Ising model on the centred square lattice, with J₁, J₂′, J₃′ and h

The infinite centred square lattice consists of the integer points (x, y), of type A where x + y is even and B where it is odd, with metric R² = x² + y². Each site has a spin σ = ±1, and H = Σ J σᵢσⱼ − Σ h σᵢ, counting each pair once, with couplings labelled by symmetry class.

class | R² | example | pairs per site
1 | 1 | (0,0) to (1,0), A–B | 2
2′ | 2 | (1,0) to (0,1), B–B | 1
3′ | 4 | (−1,0) to (1,0), B–B | 1

Bound the ground-state energy per site, E₀, for (J₁, J₂′, J₃′, h) = (−4, 1, 1, 1), (−5, 4, 2, 1), (3, 2, 1, 1), (4, 2, 4, 1), (3, 1, 1, 2) and (3, 2, −2, 14).

With spatial averages M = ⟨σ⟩ and C = ⟨σᵢσⱼ⟩, the energy per site is E = 2J₁C₁ + J₂′C₂′ + J₃′C₃′ − (1/2)hM_A − (1/2)hM_B. An inequality that holds in every state of a small cluster can be averaged over all the cluster's symmetry images. That makes it a linear constraint on these moments in any configuration, periodic or not. Below, a, b, c, … are the values on a cluster's sites, in order, and brackets give the classes of their pairs. Each step adds a constraint that the last optimum violates, and minimizes E again. The steps were picked from a wider search, with the final certificate known.

For (−4, 1, 1, 1), E = −(1/2)M_A − (1/2)M_B − 8C₁ + C₂′ + C₃′. Term by term, E ≥ −11 at the moments (M_A, M_B, C₁, C₂′, C₃′) = (1, 1, 1, −1, −1).
On the pair a (1,0), b (0,1) [types BB; in class 2′], L₁ = ⟨(1−a)(1−b)⟩ = 1 − 2M_B + C₂′ ≥ 0. It was −2 at the last optimum; now linear programming gives E ≥ −21/2 at (1, 0, 1, −1, −1).
On (0,0), (1,0) [types AB; in class 1], L₂ = ⟨(1−a)(1+b)⟩ = 1 − M_A + M_B − C₁ ≥ 0. It was −1; now E ≥ −10 at (0, 0, 1, −1, −1).
On the right triangle a (0,0), b (1,0), c (0,1) [types ABB; ab, ac in class 1; bc in 2′], ⟨(b+c−a)²⟩ = 3 − 4C₁ + 2C₂′ ≥ 1, as the sum is odd, so L₃ = 1 − 2C₁ + C₂′ ≥ 0. It was −2; now E ≥ −9 at (1, 1, 1, 1, −1).
On (−1,0), (1,0), (0,1) [types BBB; ac, bc in 2′; ab in 3′], (a+b−c)² ≥ 1 gives L₄ = 1 − 2C₂′ + C₃′ ≥ 0. It was −2; now E ≥ −7 at (1, 1, 1, 1, 1).
The certificate is E + 7 = (1/4)L₁ + (11/4)L₃ + L₄ + (1/2)(1 − M_A) + (5/2)(1 − C₁), in which no term is negative. From above, a search of periodic cells suggests σ = +1 everywhere. Per cell 0 of 4, 0 of 2 and 0 of 2 pairs are antiparallel, which matches the optimum, so E₀ = −7.
Relative to the ordering energy (a uniformly random configuration’s energy minus this one’s), 7, the gap went 57%, 50%, 43%, 29%, 0, and dropping one constraint reopens it to 43% (L₃) or 29% (L₄). Dropping just L₁ costs nothing. For general couplings the multipliers are h/4 on L₁, (4J₂′ + 8J₃′ − h)/4 on L₃, J₃′ on L₄, h/2 on (1 − M_A) and (h − 4J₁ − 4J₂′ − 8J₃′)/2 on (1 − C₁). Varying h alone, the proof holds for 0 ≤ h ≤ 12.

For (−5, 4, 2, 1), E = −(1/2)M_A − (1/2)M_B − 10C₁ + 4C₂′ + 2C₃′. With L₁ to L₄, E ≥ −31/4 at (1, 1/2, 1/2, 0, −1).
On (−1,0), (0,0), (1,0) [types BAB; ab, bc in 1; ac in 3′], (a−b+c)² ≥ 1 gives L₅ = 1 − 2C₁ + C₃′ ≥ 0. It was −1; now E ≥ −13/2 at (1, 0, 0, −1, −1).
On the sites of L₄, (a+b+c)² ≥ 1 gives L₆ = 1 + 2C₂′ + C₃′ ≥ 0. It was −2; now E ≥ −6 at (1, 1/3, 1/3, −1/3, −1/3).
On the square a (0,−1), b (−1,0), c (1,0), d (0,1) [types BBBB; ab, ac, bd, cd in 2′; ad, bc in 3′], ⟨(a+b+c+d−1)²⟩ = 5 − 8M_B + 8C₂′ + 4C₃′ ≥ 1, so L₇ = 1 − 2M_B + 2C₂′ + C₃′ ≥ 0. It was −2/3; now E ≥ −23/4 at (1, 1/2, 1/2, 0, 0).
The certificate is E + 23/4 = (1/4)L₂ + (13/4)L₃ + (13/8)L₅ + (3/8)L₇ + (1/4)(1 − M_A). Take σ = −1 only at (1,0), with periods (2,2), (2,−2) (8-site 2×2 cell). Per cell 4 of 16, 4 of 8 and 4 of 8 pairs are antiparallel, which matches the optimum, so E₀ = −23/4.
Relative to the ordering energy, 23/4, the gap went 35%, 13%, 4.3%, 0, and dropping one constraint reopens it to 1.4% (L₂), 109% (L₃), 26% (L₅) or 4.3% (L₇). As M_B = 1/2 + (3/2)L₂ − (1/2)L₃ − (1/4)L₅ + (1/4)L₇ − (3/2)(1 − M_A), any configuration within ε of E₀ has 1/2 − 6ε ≤ M_B ≤ 1/2 + 6ε.

For (3, 2, 1, 1), E = −(1/2)M_A − (1/2)M_B + 6C₁ + 2C₂′ + C₃′. With L₁ to L₇, E ≥ −15/2 at (1, 0, −1, −1, 1).
On the sites of L₂, L₈ = ⟨(1−a)(1−b)⟩ = 1 − M_A − M_B + C₁ ≥ 0. It was −1; now E ≥ −7 at (1, −1, −1, −1, 1).
On the sites of L₃, (a+b+c)² ≥ 1 gives L₉ = 1 + 2C₁ + C₂′ ≥ 0. It was −2; now E ≥ −17/4 at (1, −1/2, −1/2, 0, −1).
On the sites of L₅, (a+b+c)² ≥ 1 gives L₁₀ = 1 + 2C₁ + C₃′ ≥ 0. It was −1; now E ≥ −10/3 at (1, −1/3, −1/3, −1/3, −1/3).
On the sites of L₇, ⟨(a+b+c+d+1)²⟩ = 5 + 8M_B + 8C₂′ + 4C₃′ ≥ 1, so L₁₁ = 1 + 2M_B + 2C₂′ + C₃′ ≥ 0. It was −2/3, but (2/3, 0, −1/3, −1/3, −1/3) still reaches −10/3.
On a (−1,0), b (0,0), c (1,0), d (0,1) [types BABB; ab, bc, bd in 1; ad, cd in 2′; ac in 3′], ⟨(a+b+c+d−1)²⟩ = 5 − 2M_A − 6M_B + 6C₁ + 4C₂′ + 2C₃′ ≥ 1, so L₁₂ = 2 − M_A − 3M_B + 3C₁ + 2C₂′ + C₃′ ≥ 0. It was −2/3; now E ≥ −33/10 at (4/5, −1/5, −2/5, −1/5, −1/5).
On the centred square a (0,−1), b (−1,0), c (0,0), d (1,0), e (0,1) [types BBABB; ac, bc, cd, ce in 1; ab, ad, be, de in 2′; ae, bd in 3′], ⟨(a+b+c+d+e)²⟩ = 5 + 8C₁ + 8C₂′ + 4C₃′ ≥ 1, so L₁₃ = 1 + 2C₁ + 2C₂′ + C₃′ ≥ 0. It was −2/5; now E ≥ −13/4 at (1, −1/2, −1/2, 0, 0).
The certificate is E + 13/4 = (1/2)L₈ + (7/4)L₉ + (7/8)L₁₀ + (1/8)L₁₃. Take σ = −1 only at (1,0), (1,2), (0,3), with periods (2,2), (2,−2) (8-site 2×2 cell). Per cell 12 of 16, 4 of 8 and 4 of 8 pairs are antiparallel, which matches the optimum, so E₀ = −13/4.
Relative to the ordering energy, 13/4, the gap went 131%, 115%, 31%, 2.6%, 2.6%, 1.5%, 0, and dropping one constraint reopens it to 13% (L₈), 54% (L₉), 18% (L₁₀) or 1.5% (L₁₃). The simpler choice of σ = −1 on type A and σ = +1 on type B has moments (−1, 1, −1, 1, 1), so the certificate's nonzero term is L₁₃ = 2, and it lies (1/8)·2 = 1/4 above the lower bound.

For (4, 2, 4, 1), E = −(1/2)M_A − (1/2)M_B + 8C₁ + 2C₂′ + 4C₃′. With L₁ to L₁₃, E ≥ −9/2 at (1, 0, 0, 0, −1).
The certificate is E + 9/2 = (1/8)L₇ + (1/4)L₈ + 3L₁₀ + (7/8)L₁₃ + (1/4)(1 − M_A). Take σ = −1 only where x − y ≡ 1 mod 4 (4-site cell). Per cell 4 of 8, 2 of 4 and 4 of 4 pairs are antiparallel, which matches the optimum, so E₀ = −9/2.
Relative to the ordering energy, 9/2, dropping one constraint reopens the gap to 37% (L₁₀) or 4.4% (L₁₃). Dropping just L₇ or L₈ costs nothing. For general couplings the multipliers are (4J₃′ + h − 4J₁)/8 on L₇, (4J₁ − 4J₃′ + h)/4 on L₈, (2J₃′ − J₂′)/2 on L₁₀, (4J₁ + 4J₂′ − 4J₃′ − h)/8 on L₁₃ and (4J₃′ + h − 4J₁)/4 on (1 − M_A). Varying h alone, the proof holds for 0 ≤ h ≤ 8.

For (3, 1, 1, 2), E = −M_A − M_B + 6C₁ + C₂′ + C₃′. With L₁ to L₁₃, E ≥ −4 at (1, −1, −1, 1, 1).
The certificate is E + 4 = L₈ + L₉ + L₁₀ + (1 + C₁). Take σ = −1 on type A and σ = +1 on type B. Per cell 4 of 4, 0 of 2 and 0 of 2 pairs are antiparallel, and the moments are (−1, 1, −1, 1, 1), so E₀ = −4.
Relative to the ordering energy, 4, dropping one constraint reopens the gap to 33% (L₈), 25% (L₉) or 8.3% (L₁₀).

For (3, 2, −2, 14), E = −7M_A − 7M_B + 6C₁ + 2C₂′ − 2C₃′. With L₁ to L₁₃, E ≥ −11 at (1, 0, 0, −1, 1).
The certificate is E + 11 = (1/2)L₁ + 6L₈ + (1 − M_A) + (3/2)(1 + C₂′) + 2(1 − C₃′). Take σ = −1 only at (1,0), with periods (2,0), (0,2) (4-site √2×√2 cell). Per cell 4 of 8, 4 of 4 and 0 of 4 pairs are antiparallel, which matches the optimum, so E₀ = −11.
Relative to the ordering energy, 11, dropping one constraint reopens the gap to 45% (L₈). Dropping just L₁ costs nothing. As M_B = −(1/2)L₁ + (1/2)(1 + C₂′), any configuration within ε of E₀ has −ε ≤ M_B ≤ (1/3)ε.

The searches whose results were kept took 0.4 s.